Three qubits on a triangle with ZZ coupling, and one mode with transverse coupling

With Pauli matrices X, Y, Z and an untruncated oscillator a, in units of a's quantum,
H = 0.5(Z₁ + Z₂ + Z₃) − 0.25(Z₁Z₂ + Z₁Z₃ + Z₂Z₃) + a†a + (X₁ + X₂ + X₃)(a + a†).
Bound the ground energy E from below, by sums of squares and by constraints on the ground state's moments.

Bounds are rounded outwards (lower ones down, upper ones up). Gaps and percentages come from the printed numbers, unless stated otherwise.

H is real and commutes with Z₁Z₂Z₃(−1)^(a†a) and permutations of the qubits. A Ritz state with up to 40 quanta gives E ≤ −9.078520, which is S ≈ 6.83 below the uncoupled level at −2.250. Dropping the square A†A with A = X₁ + X₂ + X₃ + a leaves −3 + 0.5(Z₁ + Z₂ + Z₃) − 2(X₁X₂ + X₁X₃ + X₂X₃) − 0.25(Z₁Z₂ + Z₁Z₃ + Z₂Z₃), so E ≥ −9.2500, a gap of 0.025 S.

Any other squares A†A may be dropped too, if what remains acts on the qubits alone. Letting A combine a, a† and qubit operators of the same symmetry gives −9.0958, closing 90% of that gap. Further terms in A, the best pair first, with the runners-up in brackets:
(X₁X₂a + X₁X₃a + X₂X₃a) and (X₁X₂a† + X₁X₃a† + X₂X₃a†): −9.0820, 98% closed (in their place, the pair with (Z₁Z₂a + Z₁Z₃a + Z₂Z₃a) would reach about −9.0858 and that with Z₁Z₂Z₃a −9.0863).
(Y₁Y₂a + Y₁Y₃a + Y₂Y₃a) and (Y₁Y₂a† + Y₁Y₃a† + Y₂Y₃a†): −9.0802, 99% closed (in their place, the pair with (Z₁Z₂a + Z₁Z₃a + Z₂Z₃a) would reach about −9.0802 and that with Z₁Z₂Z₃a −9.0808).
(X₁X₂Z₃a + X₁Z₂X₃a + Z₁X₂X₃a) and (X₁X₂Z₃a† + X₁Z₂X₃a† + Z₁X₂X₃a†): −9.07942, 99% closed (in their place, the pair with (i(X₁Y₂a + Y₁X₂a + X₁Y₃a + Y₁X₃a + X₂Y₃a + Y₂X₃a)) would reach about −9.07958 and that with (Z₁a + Z₂a + Z₃a) −9.07980).

Allowing every A that is linear in the oscillator is the same as minimizing ⟨H⟩ over moments of degree 2 with all ⟨A†A⟩ ≥ 0, and gives −9.07924. An eigenstate also has ⟨[H, O]⟩ = 0, which that optimum violates. Of the most violated cases, these four gain most, with shares from unrounded bounds:
[H, X₁Z₂a] = −Z₂ − iX₁Y₂ − X₁Z₂X₃ − 0.5iY₁a − X₁Z₂a + iY₁Z₂a − 0.5iY₁Z₂Z₃a − 2i(X₁Y₂a² + X₁Y₂a†a) has the mean −0.096. Imposed alone, it closes 44% of what is left.
[H, X₁Z₂Z₃a] = −Z₂Z₃ − i(X₁Y₂Z₃ + X₁Z₂Y₃) − 0.5i(Y₁Z₂a + Y₁Z₃a) − X₁Z₂Z₃a + iY₁Z₂Z₃a − 2i(X₁Y₂Z₃a² + X₁Y₂Z₃a†a + X₁Z₂Y₃a² + X₁Z₂Y₃a†a) has the mean 0.10. Imposed alone, it closes 39% of what is left.
[H, X₁Y₂Y₃a] = −Y₂Y₃ + i(X₁Y₂Z₃ + X₁Z₂Y₃) − i(X₁X₂Y₃a + X₁Y₂X₃a − Y₁Y₂Y₃a) − X₁Y₂Y₃a + 2i(X₁Y₂Z₃a² + X₁Y₂Z₃a†a + X₁Z₂Y₃a² + X₁Z₂Y₃a†a) has the mean −0.089. Imposed alone, it closes 33% of what is left.
[H, X₁X₂X₃a] = −X₁X₂ − X₁X₃ − X₂X₃ − X₁X₂X₃a + i(X₁X₂Y₃a + X₁Y₂X₃a + Y₁X₂X₃a) has the mean −0.014. Imposed alone, it closes 16% of what is left.
A ground state has ⟨O†[H, O]⟩ ≥ 0 as well, since O cannot lower its energy. One case limits the fourth moment:
O = a²: ⟨2(X₁a†²a + X₂a†²a + X₃a†²a) + 2a†²a²⟩ ≤ 0.

In the table O runs over the products whose commutator fits the degree, and ⟨Oᵢ†[H, Oⱼ]⟩ is a positive matrix. A row keeps the bound from a subset of its constraints if that came out higher.
constraints | moments | lower bound | gap/S | time
degree 2: squares | 35 | −9.07924 | 1.1e-4 | 20 ms
and [H, O] | 35 | −9.078601 | 1.2e-5 | 20 ms
and O†[H, O] | 35 | −9.078601* | 1.2e-5 | 0.1 s
degree 4: squares alone | 83 | −9.07924 | 1.1e-4 | 0.1 s
and O†[H, O] for O = a² | 83 | −9.07878 | 3.8e-5 | 80 ms
and [H, O] | 83 | −9.078534 | 2.0e-6 | 0.1 s
and O†[H, O] | 83 | −9.078534* | 2.0e-6 | 2 s
*Proved, but the solver was too inaccurate to tell whether these constraints give more.
Squares of degree 4 alone gain nothing, as their quartic terms cannot cancel. The solver's residuals are bounded with the ground state's ‖aᵏψ‖ ≤ 3ᵏ, which follows from taking those powers for O. Maximizing ⟨H⟩ under the last row's constraints gives E ≤ −9.0764 with no trial state.

With ⟨H⟩ held below the Ritz bound, the sixth row encloses these moments of the equal mixture of ground states:
moment | first row's optimum (uncertified) | proved
⟨Z₁⟩ | −0.094 | [−0.0939, −0.0937]
⟨Z₁Z₂⟩ | 0.033 | [0.0308, 0.0310]
⟨X₁a⟩ | −2.970 | [−2.9708, −2.9704]
⟨a²⟩ | 8.911 | [8.9113, 8.9124]
⟨a†a⟩ | 8.907 | [8.908, 8.910]